Casimir bounds for Mn₇Fe₄ as an 11-site fragment of the triangular lattice

Sites 1…7 are Mn³⁺ (s = 2); sites 8, 9, 10, 11 are Fe³⁺ (s = 5/2). H = Σ J Sᵢ·Sⱼ over 13 bonds (model values, cm⁻¹):
J = 30 on 2–8, 3–8, 6–9, 7–9
J = 20 on 8–10, 9–11
J = 6 on 1–4, 1–5, 2–3, 3–4, 4–5, 5–6, 6–7
Bound E₀, the lowest of its 1.0×10⁸ energies, by splitting H into solvable pieces.

Bounds are rounded outwards (lower ones down, upper ones up). Gaps, the slack and its shares come from the printed numbers.

If H is a sum of pieces, E₀ is at least the sum of their lowest eigenvalues. S(A) sums the spins on the sites A, so S(A)² = Σ s(s+1) + 2Σ Sᵢ·Sⱼ. Two such spins of sizes a and b, coupled to c (written a ⊗ b → c), have S(A)·S(B) = [c(c+1) − a(a+1) − b(b+1)]/2. Images are under (2 7)(3 6)(4 5)(8 9)(10 11).

Minimizing each bond, E₀ ≥ −7×6×2×(2 + 1) − 4×30×2×(5/2 + 1) − 2×20×(5/2)×(5/2 + 1) = −1442. That would need S₃·S(2,4,8) = −2×6 − 7 = −19, below its minimum −15.

A star is a site with some of its neighbours. A linear program shares the couplings among stars:
  3 S₃·S(2,4,8) ≥ −3×2×(13/2 + 1) = −45; likewise S₆·S(5,7,9)
  3 S₄·S(1,3,5) ≥ −3×2×(6 + 1) = −42; likewise S₅·S(1,4,6)
  20 S₈·S(2,3,10) ≥ −20×(5/2)×(13/2 + 1) = −375; likewise S₉·S(6,7,11)
  3 S₁·S(4,5) ≥ −3×2×(4 + 1) = −30
  3 S₂·S(3,8) ≥ −3×2×(9/2 + 1) = −33; likewise S₇·S(6,9)
  7 S₈·S(2,3) ≥ −7×(5/2)×(4 + 1) = −87.5; likewise S₉·S(6,7)
Pairs in several pieces get their full J: 2×3 = 6 on 1–4, 2–3, 3–4, 4–5; 20 + 7 + 3 = 30 on 2–8, 3–8 (and pairs equivalent by symmetry). So E₀ ≥ −2×45 − 2×42 − 2×375 − 30 − 2×33 − 2×87.5 = −1195. No weights do better: ⟨Sᵢ·Sⱼ⟩ = −5 on 1–4, 1–5, 4–5; −4.75 on 2–3, 6–7; −6.25 on 2–8, 3–8, 6–9, 7–9, 8–10, 9–11; −4 on 3–4, 5–6 obeys all such inequalities at this energy. But it makes S(2,3,8)² = 20.75 + 2×(−4.75 − 2×6.25) = −13.75, below its minimum 0.75.

Adding triangles:
  20 S₈·S(2,3,10) ≥ −20×(5/2)×(13/2 + 1) = −375; likewise S₉·S(6,7,11)
  3 S(1,4,5)² ≥ 0
  3 S(2,3,8)² ≥ 3×(1/2)×(3/2) = 2.25; likewise S(6,7,9)²
  4 S₃·S(4,8) ≥ −4×2×(9/2 + 1) = −44; likewise S₆·S(5,9)
  4 S₂·S₈ ≥ −4×2×(5/2 + 1) = −28; likewise S₇·S₉
  2 S₃·S₄ ≥ −2×2×(2 + 1) = −12; likewise S₅·S₆
Pairs in several pieces get their full J: 20 + 6 + 4 = 30 on 2–8, 3–8; 4 + 2 = 6 on 3–4 (and pairs equivalent by symmetry). Subtract the squares' s(s+1) terms, 6×8.75 + 21×6 = 178.5. So E₀ ≥ −2×375 + 2×2.25 − 2×44 − 2×28 − 2×12 − 178.5 = −1092.

S(A)², S(B)² and S(A)·S(B) commute, so mixed pieces are solvable too, bonded or not:
  −0.5 S(3,6)·S(1,4,5) + S(1,4,5)² is least at 4 ⊗ 1 → 5: −0.5×4 + 2 = 0
  1.25 S₄·S(1,3,5) + 0.25 S(1,3,5)² is least at 2 ⊗ 5 → 3: 1.25×(−12) + 0.25×30 = −7.5 [2 images]
  20 S₈·S(2,3,10) ≥ −20×(5/2)×(13/2 + 1) = −375; likewise S₉·S(6,7,11)
  2.25 S₁·S(4,5) + 0.75 S(4,5)² is least at 2 ⊗ 3 → 1: 2.25×(−8) + 0.75×12 = −9
  10 S₈·S(2,3) + 3 S(2,3)² is least at 5/2 ⊗ 4 → 3/2: 10×(−12.5) + 3×20 = −65 [2 images]
  5.25 S₃·S₄ ≥ −5.25×2×(2 + 1) = −31.5; likewise S₅·S₆
Pairs in several pieces get their full J: 0.5 − 0.5 = 0 on 1–3, 3–5; 2.25 + 2 + 1.25 + 0.5 = 6 on 1–4; 20 + 10 = 30 on 2–8, 3–8; 5.25 + 1.25 − 0.5 = 6 on 3–4; 2 + 1.5 + 2×1.25 = 6 on 4–5 (and pairs equivalent by symmetry). Subtract the squares' s(s+1) terms, 18×6 = 108. So E₀ ≥ −2×7.5 − 2×375 − 9 − 2×65 − 2×31.5 − 108 = −1075.

Any state's mean energy bounds E₀ from above. A collinear state with 4, 5, 8, 9 down frustrates 2–3, 4–5, 6–7 and gives −4×150 − 2×125 − 4×24 + 3×24 = −874. In a coupled state Sᵢ acts as gᵢS(A) (projection theorem), with g = 1 at first. Joining A to B adds the energy K times the product S(A)·S(B), where K = Σ J gᵢgⱼ over the bonds between them:
  Align S(2,3,10) to 13/2: g = 4/13 for s = 2 and 5/13 for s = 5/2, inner bonds 6×4 = 24.
  Align S(6,7,11) to 13/2: g = 4/13 for s = 2 and 5/13 for s = 5/2, inner bonds 6×4 = 24.
  S(2,3,10) with S₈, 13/2 ⊗ 5/2 → 4: product (20 − 48.75 − 8.75)/2 = −18.75, K = 2×30×(4/13) + 20×(5/13) = 340/13, energy −6375/13; g scales by (48.75 − 18.75)/20 = 3/2 and −1/2.
  S(2,3,8,10) with S₅, 4 ⊗ 2 → 6: product (42 − 20 − 6)/2 = 8, K = 0, energy 0; g scales by (20 + 8)/42 = 2/3 and 1/3.
  S(6,7,11) with S₉, 13/2 ⊗ 5/2 → 4: product (20 − 48.75 − 8.75)/2 = −18.75, K = 2×30×(4/13) + 20×(5/13) = 340/13, energy −6375/13; g scales by (48.75 − 18.75)/20 = 3/2 and −1/2.
  S(2,3,5,8,10) with S(6,7,9,11), 6 ⊗ 4 → 2: product (6 − 42 − 20)/2 = −28, K = 6×(1/3)×(6/13) = 12/13, energy −336/13; g scales by (42 − 28)/6 = 7/3 and −4/3.
  S(2,3,5…11) with S₄, 2 ⊗ 2 → 1: product (2 − 6 − 6)/2 = −5, K = 6×(28/39) + 6×(7/9) = 350/39, energy −1750/39; g scales by 1/2 and 1/2.
  S₁ with S(2…11), 2 ⊗ 1 → 1: product (2 − 6 − 2)/2 = −3, K = 6×(1/2) + 6×(7/18) = 16/3, energy −16.
So E₀ ≤ 2×24 − 2×6375/13 − 336/13 − 1750/39 − 16 = −39760/39, with S = 1.

method | certified E₀ | relative gap to −1032.4
13 bonds | ≥ −1442.0 | 40%
+ 27 stars | ≥ −1195.0 | 16%
+ 3 triangles | ≥ −1092.0 | 5.8%
10 pieces as above | ≥ −1075.0 | 4.1%
best mixed pieces found on pairs, ≤ 6 connected sites, stars or bicliques (0.2 s) | ≥ −1069.8 | 3.6%
SDP, ⟨O†O⟩ ≥ 0 for O linear in the spins (30 moments, <0.1 s) | ≥ −1273.5 | 23%
SDP, O quadratic (820 moments, 0.7 s) | ≥ −1034.8 | 0.23%
collinear | ≤ −874.0 | 15%
coupled | ≤ −1019.4 | 1.3%
matrix-product state (80 multiplets kept, S = 4, 2 s) | ≤ −1032.4 | 0

Uncertified ⟨Sᵢ·Sⱼ⟩, averaged over images, in the matrix-product state (coupled state in brackets): −2.80 (−1.33) on 1–4, 3.96 (4.00) on 2–3, −5.95 (−5.77) on 2–8, −4.41 (−3.95) on 3–4, −5.82 (−5.77) on 3–8, −1.92 (−3.89) on 4–5, −6.89 (−7.21) on 8–10. The last split's slack, −1032.4 + 1075 = 42.6, divides among its pieces by how far their means in that state (from unrounded correlations) exceed their minima:
piece | mean | minimum | share with images
5.25 S₃·S₄ | −23.2 | −31.5 | 39%
10 S₈·S(2,3) + 3 S(2,3)² | −58.0 | −65 | 33%
−0.5 S(3,6)·S(1,4,5) + S(1,4,5)² | 3.9 | 0 | 9%
20 S₈·S(2,3,10) | −373.2 | −375 | 8%
2.25 S₁·S(4,5) + 0.75 S(4,5)² | −6.5 | −9 | 6%
1.25 S₄·S(1,3,5) + 0.25 S(1,3,5)² | −6.57 | −7.5 | 4%
Rounding makes the shares total 99%.